How low can the lattice energy of rigid-ion TiNF be, over all crystal structures?

Ions are modelled as classical hard spheres with central point charges: Ti⁴⁺ of radius 0.6 Å, N³⁻ of radius 1.45 Å and F⁻ of radius 1.35 Å. Two ions that don't overlap have the energy Z_i Z_j/r, with r in Å, so the unit is e²/(4πε₀ Å), about 14.4 eV. The radii only define a model, which needn't reproduce a real compound. Bound E₀, the infimum of the Ewald energy per formula unit over all periodic arrangements with the composition TiNF, at any density and with any cell.

Bounds are rounded outwards (lower ones down, upper ones up). Gaps come from the printed bounds.

Onsager spreads each charge over its ion's surface. By Newton's theorem no pair energy changes, and the total with the self-energies Z²/(2R) is a nonnegative field energy. So E₀ ≥ −(16/0.6 + 9/1.45 + 1/1.35)/2 ≈ −(26.6667 + 6.2069 + 0.7407)/2 ≥ −16.81. Shells of like sign may overlap, since that only lowers their repulsion. So the cations' shells can grow by δ if the anions' shrink by δ. The best δ solves 16/(0.6 + δ)² = 9/(1.45 − δ)² + 1/(1.35 − δ)², and δ = 0.54 gives E₀ ≥ −(16/1.14 + 9/0.91 + 1/0.81)/2 ≈ −(14.0351 + 9.8901 + 1.2346)/2 ≥ −12.58.

The contact distances are Ti–Ti 1.2, Ti–N 2.05, Ti–F 1.95, N–N 2.9, N–F 2.8, F–F 2.7, and the radius ratios are 0.41 and 0.44. Each structure type (or its antitype) below has its free parameters tuned within a range and is shrunk until ions touch. Only the nearest shells are listed.
type | N around Ti | F around Ti | touching, to 0.5% | volume (Å³) | E, at most
PbFCl (c/a = 1.4) | 4 at 2.13, 8 at 4.62 | 1 at 2.49, 4 at 3.19 | N–N, N–F | 48.3 | −9.62
half-Heusler | 4 at 2.42, 12 at 4.64 | 4 at 2.42, 12 at 4.64 | N–F | 43.9 | −8.93
The first is P4/nmm (origin choice 1) with a = 4.101 and c/a = 1.4, Ti at (0, 1/2, 0.1), N at (0, 0, 0), F at (0, 1/2, 0.667).
The PbFCl type lies 2.96 above the better smearing bound. No shells overlap in it, so all of that is field energy.

More generally, replace each pair energy by a smooth h_ij(r) that is no larger beyond contact. If the matrix of Fourier transforms ĥ_ij(k) is positive semidefinite, the sum of h over all pairs and self-pairs is a sum of squares over k, so E₀ ≥ −[h_TiTi(0) + h_NN(0) + h_FF(0)]/2. A semidefinite program takes h_ij as a Gaussian-smoothed pair energy plus a polynomial in r² times a Gaussian, and interval arithmetic verifies it. Its dual is the relaxed optimum, a set of neighbour shells (uncertified, and counted only above 0.02 neighbours) that no crystal need have. Gaps are relative to the best lattice energy found.
method | N touching Ti | F touching Ti | h_TiTi(0), h_NN(0), h_FF(0) | lower bound | gap | seconds (per Gaussian width)
ionic radii | – | – | 26.667, 6.207, 0.741 | −16.81 | 75% | –
shifted radii | – | – | 14.035, 9.890, 1.235 | −12.58 | 31% | –
degree 3 | 5.16 | 1.8 | 10.755, 9.984, 1.247 | −11.00 | 14% | 0.98
degree 7 | 4.63 | 1.64 | 10.473, 9.714, 1.212 | −10.70 | 11% | 2.2
degree 15 | 4.56 | 1.62 | 10.490, 9.654, 1.203 | −10.68 | 11% | 4.2
degree 23 | 4.56 | 1.62 | 10.490, 9.652, 1.203 | −10.68 | 11% | 9.0
So −10.68 ≤ E₀ ≤ −9.62.

nearest shells | relaxed optimum | PbFCl type
Ti around Ti | 12.5 at 3.38, 1.45 at 4.11 | 4 at 3.12, 4 at 4.10
N around Ti | 4.56 at 2.05, 10.2 at 3.73 | 4 at 2.13, 8 at 4.62
F around Ti | 1.62 at 1.95, 3.83 at 3.62 | 1 at 2.49, 4 at 3.19
N around N | 10.7 at 2.90, 9.49 at 4.31 | 4 at 2.90, 4 at 4.10
F around N | 4.6 at 2.80, 1.66 at 4.20 | 4 at 2.80, 4 at 4.34
F around F | 5.59 at 4.10, 5.13 at 5.09 | 4 at 3.48, 4 at 4.10
Without the hard cores between like charges, the bound falls to −11.24, and the optimum has N–N pairs at 2.41 and N–F pairs at 2.27.